Is the CCSD density matrix that of any state? HSCHS with C–S2 at 2.9 Å, (8e, 8o)

The model geometry is planar Cs, with these bond lengths in Å: C–S1 1.62; C–S2 1.73; C–H1 1.10; S2–H2 1.35. Angles: S1–C–S2 129°, H1–C–S2 110°, H2–S2–C 96°. Dihedral: S1–C–S2–H2 0°. From there C–S2 is set to 2.9 Å, the pieces moving rigidly. H is the Coulomb Hamiltonian of 8 electrons in the 8 natural orbitals of a ¹A′ CASSCF/def2-SVP solution, with 16 inner orbitals (13 a′, 3 a″) kept full. This finite model is defined by its integrals in double precision, and its lower bounds say nothing about the continuum.

Orbitals (Cs labels; main atomic weights):
1 (a′): σ(S2–H2); S2 3p 56%, H2 1s 42%
2 (a′): σ(C–S1); S1 3p 51%, C 2p 28%
3 (a″): π(C–S1); S1 3p 58%, C 2p 41%
4 (a′): σ(C–S2); S2 3p 54%, C 2p 33%
5 (a′): σ*(C–S2); S2 3p 45%, C 2p 35%
6 (a″): π*(C–S1); C 2p 58%, S1 3p 41%
7 (a′): σ*(C–S1); S1 3p 41%, C 2p 28%
8 (a′): σ*(S2–H2); H2 1s 51%, S2 3p 37%

The determinant Φ with occupations |22220000⟩ lies at −833.6284 hartree. E is H's lowest singlet eigenvalue, in millihartree (mEh) from there, and −E will be called the correlation energy. Which positivity conditions do the CCSD moments break, and does that take the CCSD energy below E?

Energy bounds are rounded outwards (lower ones down, upper ones up), and the Hartree–Fock, MP2, CCSD and CCSD(T) energies towards E. The bounds' gaps, and the percentages that follow, come from the printed numbers.

⟨H⟩ is linear in the one- and two-electron density matrices (the moments), so its minimum under conditions that every state obeys is a lower bound, here certified in interval arithmetic. The minimizing moments are called the optimum. With annihilators a, occupations n = a†a and their total N, ⟨B†B⟩ ≥ 0 for any linear combination B of monomials aa (D), a†a† (Q) or a†a (G). For aaa (T1) or a†aa (T2), the three-electron terms cancel in ⟨B†B + BB†⟩ ≥ 0. The moments are spin-invariant, and obey the sum rules ⟨X(N − 8)⟩ = ⟨XS_z⟩ = 0 for X = 1 or a†a.

Full CI (924 ¹A′ functions) gives a state Ψ with the leading weights |22220000⟩ 0.767, |22202000⟩ 0.152, |22020200⟩ 0.030, |22111100⟩ 0.0094, |21120110⟩ 0.0094, |02220002⟩ 0.0087. Ψ proves E ≤ −151.828 and is numerically exact, so a lower bound's gap to that is its own slack. MP2, CCSD (iterated from the CISD amplitudes) and CCSD(T) are floating-point values for the same H, on the restricted Hartree–Fock solution that Φ relaxes to. Its HOMO–LUMO gap is 0.34 hartree. In mEh from Φ, it lies at −1.733, MP2 at −104.163, CCSD at −150.115 and CCSD(T) at −151.470.

The CCSD moments are symmetrized matrix elements between its left (Λ) and right states. They obey the sum rules and give its energy, but since the two states differ, squares need not be positive. Like the optima, they are uncertified. In this selection, n with no arrow counts both spins, and S is an orbital's spin.
rounded mean of | Ψ | CCSD | DQG+T1+T2 | DQG
n₁ | 1.975 | 1.975 | 1.975 | 1.973
n₂ | 1.973 | 1.975 | 1.972 | 1.968
n₃ | 1.900 | 1.901 | 1.898 | 1.882
n₄ | 1.660 | 1.662 | 1.660 | 1.658
n₅ | 0.341 | 0.339 | 0.341 | 0.346
n₆ | 0.101 | 0.099 | 0.103 | 0.118
n₇ | 0.025 | 0.024 | 0.026 | 0.029
n₈ | 0.025 | 0.025 | 0.025 | 0.027
a†₅↑a†₅↓a₄↓a₄↑ | −0.366 | −0.365 | −0.365 | −0.369
a†₆↑a†₆↓a₃↓a₃↑ | −0.187 | −0.186 | −0.188 | −0.199
a†₈↑a†₈↓a₁↓a₁↑ | −0.105 | −0.105 | −0.105 | −0.109
S₂·S₇ | −0.008 | −0.007 | −0.008 | −0.009
S₅·S₆ | −0.008 | −0.009 | −0.009 | −0.009

An eigenvalue is the least value of a condition's mean square over B with coefficients of norm 1. For the CCSD moments:
condition | eigenvalue | its operator B
D | −0.0012 | 0.68 a₆↓a₅↑ − 0.68 a₆↑a₅↓ − 0.18 a₇↓a₆↑ + 0.18 a₇↑a₆↓ + …
Q | −0.0013 | 0.69 a†₃↑a†₄↓ − 0.69 a†₃↓a†₄↑ + 0.11 a†₂↑a†₃↓ − 0.11 a†₂↓a†₃↑ + …
G | −0.0018 | 0.55 a†₃↑a₆↑ − 0.55 a†₃↓a₆↓ + 0.39 a†₄↑a₅↑ − 0.39 a†₄↓a₅↓ − 0.14 a†₅↑a₄↑ + …
T1 | −0.00020 | 0.69 a₆↓a₆↑a₂↑ + 0.40 a₇↑a₆↓a₃↑ − 0.27 a₇↑a₆↑a₃↓ − 0.22 a₇↑a₃↓a₃↑ + 0.20 a₆↑a₅↓a₃↑ + …
T2 | −0.0048 | 0.50 a†₄↓a₅↓a₅↑ − 0.48 n₅↑a₄↑ − 0.48 n₅↓a₄↑ + 0.36 n₄↓a₄↑ − 0.16 n₆↓a₄↑ + …

CCSD violates D, for example on orbitals 4 [σ(C–S2)] and 5 [σ*(C–S2)]. Take B₁ = a₄↓a₄↑ and B₂ = a₅↓a₅↑.
rounded mean of | Ψ | CCSD
B₁†B₁ = n₄↑n₄↓ | 0.82333 | 0.82360
B₂†B₂ = n₅↑n₅↓ | 0.16364 | 0.16176
B₁†B₂ = a†₄↑a†₄↓a₅↓a₅↑ | −0.36601 | −0.36523
In the last column the cross term's size exceeds the Cauchy–Schwarz limit √(0.82360×0.16176) = 0.36500. For B = 4B₁ + 9B₂, ⟨B†B⟩ = 16×0.82360 + 81×0.16176 − 72×0.36523 = −0.01640, against 0.07540 in Ψ.

CCSD violates Q, for example on orbitals 3 [π(C–S1)], 4 [σ(C–S2)], 5 [σ*(C–S2)] and 6 [π*(C–S1)]. Take B₁ = a†₅↑a†₆↓, B₂ = a†₅↓a†₆↑ and B₃ = a†₃↑a†₄↓.
rounded mean of | Ψ | CCSD
B₁†B₁ = (1−n₅↑)(1−n₆↓) = 1 − n₅↑ − n₆↓ + n₅↑n₆↓ | 0.7921 | 0.7869
B₂†B₂ = (1−n₅↓)(1−n₆↑) = 1 − n₅↓ − n₆↑ + n₅↓n₆↑ | 0.7921 | 0.7869
B₃†B₃ = (1−n₃↑)(1−n₄↓) = 1 − n₃↑ − n₄↓ + n₃↑n₄↓ | 0.0127 | 0.0057
B₁†B₂ = a₆↓a₅↑a†₅↓a†₆↑ = a†₅↓a†₆↑a₆↓a₅↑ | −0.0051 | −0.0059
B₁†B₃ = a₆↓a₅↑a†₃↑a†₄↓ = a†₃↑a†₄↓a₆↓a₅↑ | 0.0515 | 0.0572
B₂†B₃ = a₆↑a₅↓a†₃↑a†₄↓ = a†₃↑a†₄↓a₆↑a₅↓ | −0.0428 | −0.0419
For B = B₁ − B₂ − 15B₃, the last column gives ⟨B†B⟩ = 0.7869 + 0.7869 + 225×0.0057 + 2×0.0059 − 30×0.0572 − 30×0.0419 = −0.1049, against 1.6229 in Ψ.

CCSD violates G, for example on orbitals 3 [π(C–S1)], 4 [σ(C–S2)], 5 [σ*(C–S2)] and 6 [π*(C–S1)]. Take B₁ = a†₆↑a₄↑, B₂ = a†₆↓a₄↓ and B₃ = a†₃↑a₅↑.
rounded mean of | Ψ | CCSD
B₁†B₁ = n₄↑(1−n₆↑) = n₄↑ − n₄↑n₆↑ | 0.7905 | 0.7852
B₂†B₂ = n₄↓(1−n₆↓) = n₄↓ − n₄↓n₆↓ | 0.7905 | 0.7852
B₃†B₃ = (1−n₃↑)n₅↑ = n₅↑ − n₃↑n₅↑ | 0.0112 | 0.0041
B₁†B₂ = a†₄↑a₆↑a†₆↓a₄↓ = −a†₄↑a†₆↓a₆↑a₄↓ | 0.0012 | 0.0019
B₁†B₃ = a†₄↑a₆↑a†₃↑a₅↑ = a†₃↑a†₄↑a₆↑a₅↑ | 0.0087 | 0.0153
B₂†B₃ = a†₄↓a₆↓a†₃↑a₅↑ = a†₃↑a†₄↓a₆↓a₅↑ | 0.0515 | 0.0572
For B = B₁ + 3B₂ − 36B₃, the last column gives ⟨B†B⟩ = 0.7852 + 9×0.7852 + 1296×0.0041 + 6×0.0019 − 72×0.0153 − 216×0.0572 = −0.2798, against 10.6770 in Ψ.

The lower bounds L are:
conditions | L | gap over −E | seconds
DQ | −1273.805 | 739% | 0.8
DQG | −160.768 | 5.9% | 1.2
DQG+T1 | −154.272 | 1.6% | 2.3
DQG+T1+T2 | −152.372 | 0.36% | 6.6
Each comes with an identity ⟨H⟩ − L = a sum of squares, which holds for any moments that obey the sum rules. Split by condition, the certificates found give, in mEh:
certificate | moments | D | Q | G | T1 | T2 | rounding | ⟨H⟩ − L
DQ | Ψ | 577.890 | 544.087 | – | – | – | 0.000 | 1121.977
DQ | CCSD | 580.165 | 543.525 | – | – | – | 0.000 | 1123.690
DQG | Ψ | 1.471 | 0.769 | 6.700 | – | – | 0.000 | 8.940
DQG | CCSD | 1.147 | 0.756 | 8.751 | – | – | −0.001 | 10.653
DQG+T1 | Ψ | 0.157 | 0.080 | 1.440 | 0.766 | – | 0.001 | 2.444
DQG+T1 | CCSD | −0.034 | −0.034 | 3.288 | 0.937 | – | 0.000 | 4.157
DQG+T1+T2 | Ψ | 0.004 | 0.035 | 0.146 | 0.007 | 0.351 | 0.001 | 0.544
DQG+T1+T2 | CCSD | 0.000 | −0.022 | 0.791 | 0.023 | 1.465 | 0.000 | 2.257

CCSD is at least 1.713 mEh above E (about 1.1% of −E), although no state has its moments. CCSD(T) is at least 0.358 mEh above E (about 0.24% of −E). MP2 is at least 47.665 mEh above E (about 31% of −E).